Anisotropic chiral Rabi model: which of two sectors lies lower

A doublet (σz = ±1, σ₊ = σ₋† = |↑⟩⟨↓|) couples to untruncated oscillators a and b. In units of a's quantum,
H = a†a + 1.5b†b + 1.5σz + 0.4(aσ₊ + a†σ₋) + 0.2(b†σ₊ + bσ₋).
E₁ is the lowest energy among the states that H connects to |0,0,↓⟩ (no quanta in a, none in b), and E₂ the same for |0,1,↓⟩. Enclose E₂ − E₁.

Bounds are rounded outwards (lower ones down, upper ones up), and pivots are rounded down. Gaps come from the printed numbers.

First sector. aσ₊ annihilates |0,0,↓⟩, and b†σ₊ and a†σ₋ alternately generate |0,0,↓⟩, |0,1,↑⟩, |1,1,↓⟩, |1,2,↑⟩, |2,2,↓⟩, …. In this chain d(n) = ⟨n|H|n⟩ and β(n) = ⟨n−1|H|n⟩², counting sites from 0.
|j,j,↓⟩: d(2j) = j + 1.5j − 1.5 = 2.5j − 1.5, β(2j) = 0.16j.
|j,j+1,↑⟩: d(2j+1) = j + 1.5(j+1) + 1.5 = 2.5j + 3, β(2j+1) = 0.04(j+1).
Thus d = −1.5, 3, 1, 5.5, 3.5, 8, 6, 10.5, … and β = 0, 0.04, 0.16, 0.08, 0.32, 0.12, 0.48, 0.16, ….

Second sector. aσ₊ annihilates |0,1,↓⟩, and b†σ₊ and a†σ₋ alternately generate |0,1,↓⟩, |0,2,↑⟩, |1,2,↓⟩, |1,3,↑⟩, |2,3,↓⟩, ….
|j,j+1,↓⟩: d(2j) = j + 1.5(j+1) − 1.5 = 2.5j, β(2j) = 0.16j.
|j,j+2,↑⟩: d(2j+1) = j + 1.5(j+2) + 1.5 = 2.5j + 4.5, β(2j+1) = 0.04(j+2).
Thus d = 0, 4.5, 2.5, 7, 5, 9.5, 7.5, 12, … and β = 0, 0.08, 0.16, 0.12, 0.32, 0.16, 0.48, 0.2, ….

In the first sector, ψ = (20, −1) has Σψ² = 401 and Σdψ² = −600 + 3 = −597, and the links subtract 2(20√0.04) ≥ 8, so ⟨H⟩ ≤ (−597 − 8)/401 ≤ −1.508. For any weight q > 0, a link can lower the energy by at most qψ(n)² + (β/q)ψ(n−1)², by a completed square. So H ≥ diag R, with R(n) = d(n) − q(n) − β(n+1)/q(n+1) and q(0) = 0. In the second sector, q(2j) = 2j and q(2j+1) = 2(j+2) give
R(2j) = 2.5j − 2j − 0.02 = 0.5j − 0.02,
R(2j+1) = 2.5j + 4.5 − 2(j+2) − 0.08 = 0.5j + 0.42.
Beyond site 3, R(n) ≥ R(4) = 0.98 ≥ x = −0.019, so there the pivots of H − x, eliminated inwards by p(n) = d(n) − x − β(n+1)/p(n+1), are at least q(n). From q(4) = 4, rounding down:
p(3): 7.019 − 0.32/4 → 6.939
p(2): 2.519 − 0.12/6.939 → 2.501
p(1): 4.519 − 0.16/2.501 → 4.455
p(0): 0.019 − 0.08/4.455 → 0.001
All are positive, so E₂ ≥ −0.019 > −1.508 ≥ E₁.

Conversely, for E₂, ψ = (20, −1) has Σψ² = 401 and Σdψ² = 4.5 = 4.5, and the links subtract 2(20√0.08) ≥ 11.31, so ⟨H⟩ ≤ (4.5 − 11.31)/401 ≤ −0.016. For E₁, q(2j) = 2j and q(2j+1) = 2(j+1) give
R(2j) = 2.5j − 1.5 − 2j − 0.02 = 0.5j − 1.52,
R(2j+1) = 2.5j + 3 − 2(j+1) − 0.08 = 0.5j + 0.92.
Beyond site 3, R(n) ≥ R(4) = −0.52 ≥ x = −1.51, and from q(4) = 4:
p(3): 7.01 − 0.32/4 → 6.93
p(2): 2.51 − 0.08/6.93 → 2.498
p(1): 4.51 − 0.16/2.498 → 4.445
p(0): 0.01 − 0.04/4.445 → 0.001
Hence 1.489 ≤ E₂ − E₁ ≤ −0.016 + 1.51 = 1.494.

With more digits, and the two gaps' sum relative to the splitting of about 1.49:
last site kept | E₁ | E₂ | both gaps/splitting | decided | time
1 | [−1.50904, −1.50887] | [−0.01803, −0.01770] | 3.4e-4 | yes | 6 ms
2 | [−1.5089995, −1.5089984] | [−0.0179618, −0.0179597] | 2.1e-6 | yes | 7 ms
3 | [−1.5089990093, −1.5089990024] | [−0.017961470, −0.017961449] | 1.9e-8 | yes | 6 ms
So 1.491037532 ≤ E₂ − E₁ ≤ 1.491037561 from the last row, against 1.5 without the coupling. The last row's upper states have ⟨a†a⟩ ≈ 5.19e-5, ⟨b†b⟩ ≈ 0.00207 and ⟨σz⟩ ≈ −0.996, against ⟨a†a⟩ ≈ 1.03e-4, ⟨b†b⟩ ≈ 1.00 and ⟨σz⟩ ≈ −0.992 (uncertified).

With the couplings scaled by λ:
λ | E₂ − E₁
0.25 | [1.499, 1.500]
0.5 | [1.497, 1.498]
0.75 | [1.494, 1.495]
1 | [1.491, 1.492]
1.25 | [1.485, 1.486]
1.5 | [1.479, 1.480]
2 | [1.463, 1.464]